A lower bound worked in full for HAsNH with its H1–N–As–H2 dihedral at 150°, (4e, 3o)

The model geometry is planar Cs, with these bond lengths in Å: As–N 1.71; N–H1 1.03; As–H2 1.54. Angles: H1–N–As 107°, H2–As–N 97°. Dihedral: H1–N–As–H2 180°. From there the two halves turn rigidly about As–N, until the dihedral H1–N–As–H2 is 150°. H is the Coulomb Hamiltonian of 4 electrons in the 3 natural orbitals of a singlet CASSCF/cc-pVDZ solution, with 19 inner orbitals kept full.

Orbitals (main atomic weights):
1: mixed; As 4s 38%, N 2s 31%, As 4p 19%
2: π(As–N); N 2p 53%, As 4p 45%
3: π*(As–N); As 4p 54%, N 2p 45%

With E_pq = Σ_σ a†_pσ a_qσ, and leaving out the constant energy of the nuclei and inner orbitals, H = Σ h_pq E_pq + ½ Σ (pq|rs)(E_pq E_rs − δ_qr E_ps). The integrals below, rounded to whole millihartrees (mEh), define this finite model, whose lower bounds say nothing about the continuum. Those not related to them by permutation symmetry are zero.
h₁₁ = −1799, h₂₂ = −1502, h₃₃ = −1305, h₁₂ = −14, h₁₃ = −3, h₂₃ = 175
(11|11) = 400, (22|22) = 419, (33|33) = 417, (11|22) = 369, (11|33) = 380, (22|33) = 409
(12|12) = 37, (13|13) = 57, (23|23) = 141
(11|12) = −2, (11|13) = 2, (11|23) = −46, (12|13) = −5, (12|22) = 3, (12|23) = −2, (12|33) = 4, (13|23) = 5, (13|33) = −3, (22|23) = −83, (23|33) = −72

Enclose its lowest singlet energy E by a trial state and a certificate short enough to check.

Energy bounds are rounded outwards (lower ones down, upper ones up), and floors on eigenvalues are rounded down. Gaps come from the printed energies.

The determinant Φ with occupations |220⟩ has E₀ = 2h₁₁ + 2h₂₂ + (11|11) + (22|22) + 4(11|22) − 2(12|12) = −4381. These orthogonal functions have its spin:
E₃₂²Φ/2, with coupling to Φ (23|23) = 141, lies −2h₂₂ + 2h₃₃ − (22|22) + (33|33) − 4(11|22) + 4(11|33) + 2(12|12) − 2(13|13) = 396 above it
E₃₁²Φ/2, with coupling to Φ (13|13) = 57, lies −2h₁₁ + 2h₃₃ − (11|11) + (33|33) − 4(11|22) + 4(22|33) + 2(12|12) − 2(23|23) = 957 above it
On Φ and these, H − E₀ has the lower triangle [0; 141, 396; 57, 37, 957]. The coefficients 1, −0.31, −0.05 give E ≤ −4381 − 51.5249/1.0986 ≤ −4427.90. Full CI, which is numerically exact, gives E ≤ −4427.930, so the correlation energy E₀ − E is 46.930 mEh.

On 4 electrons, H is a sum over pairs of K = (h + h′)/3 + v, where h and h′ act on the pair's two electrons and v is their repulsion. A singlet has on average 3 singlet and 3 triplet pairs. Each costs at least K's lowest eigenvalue for its spin (the D condition). The normalized pair 11 has 2×(−1799)/3 + 400 = −799.3, and 12 has (−1799 − 1502)/3 + 369 ± 37. Here are K's blocks, as rounded lower triangles, each with a floor on its eigenvalues that was proved by exact elimination.
Singlet 11, 12, 13, 22, 23, 33: [−799.3; −9.4, −694.3; 1.4, 7.3, −597.7; 37.0, −2.4, −2.8, −582.3; −7.1, −3.0, 4.3, −34.9, −385.7; 57.0, 7.1, −5.7, 141.0, −19.3, −453.0] ≥ −810.6
Triplet 12, 13, 23: [−768.3; 17.3, −711.7; −1.0, −5.7, −667.7] ≥ −773.3
So E ≥ −3×810.6 − 3×773.3 = −4751.7, a gap of 690% of the correlation energy.

Holes give the Q condition. The full shell has the Fock elements F₁₁ = −1799 + 400 + 2×369 − 37 + 2×380 − 57 = 5, F₂₂ = −1502 + 419 + 2×369 − 37 + 2×409 − 141 = 295, F₃₃ = −1305 + 417 + 2×380 − 57 + 2×409 − 141 = 492, F₁₂ = −10, F₁₃ = −2 and F₂₃ = −67, and the energy tr(h + F) = −3814. Its 2 holes have −F for h and the same repulsion, and form one singlet pair.
Singlet 11, 12, 13, 22, 23, 33: [390.00; 11.31, 106.00; 5.66, 16.00, −60.00; 37.00, 18.38, −2.83, −171.00; −7.07, 0, 19.00, −22.63, −237.00; 57.00, 7.07, −1.41, 141.00, −7.07, −567.00] ≥ −613.94
So E ≥ −3814 − 613.94 = −4427.94, which is exact but for rounding, since any state of one pair is allowed.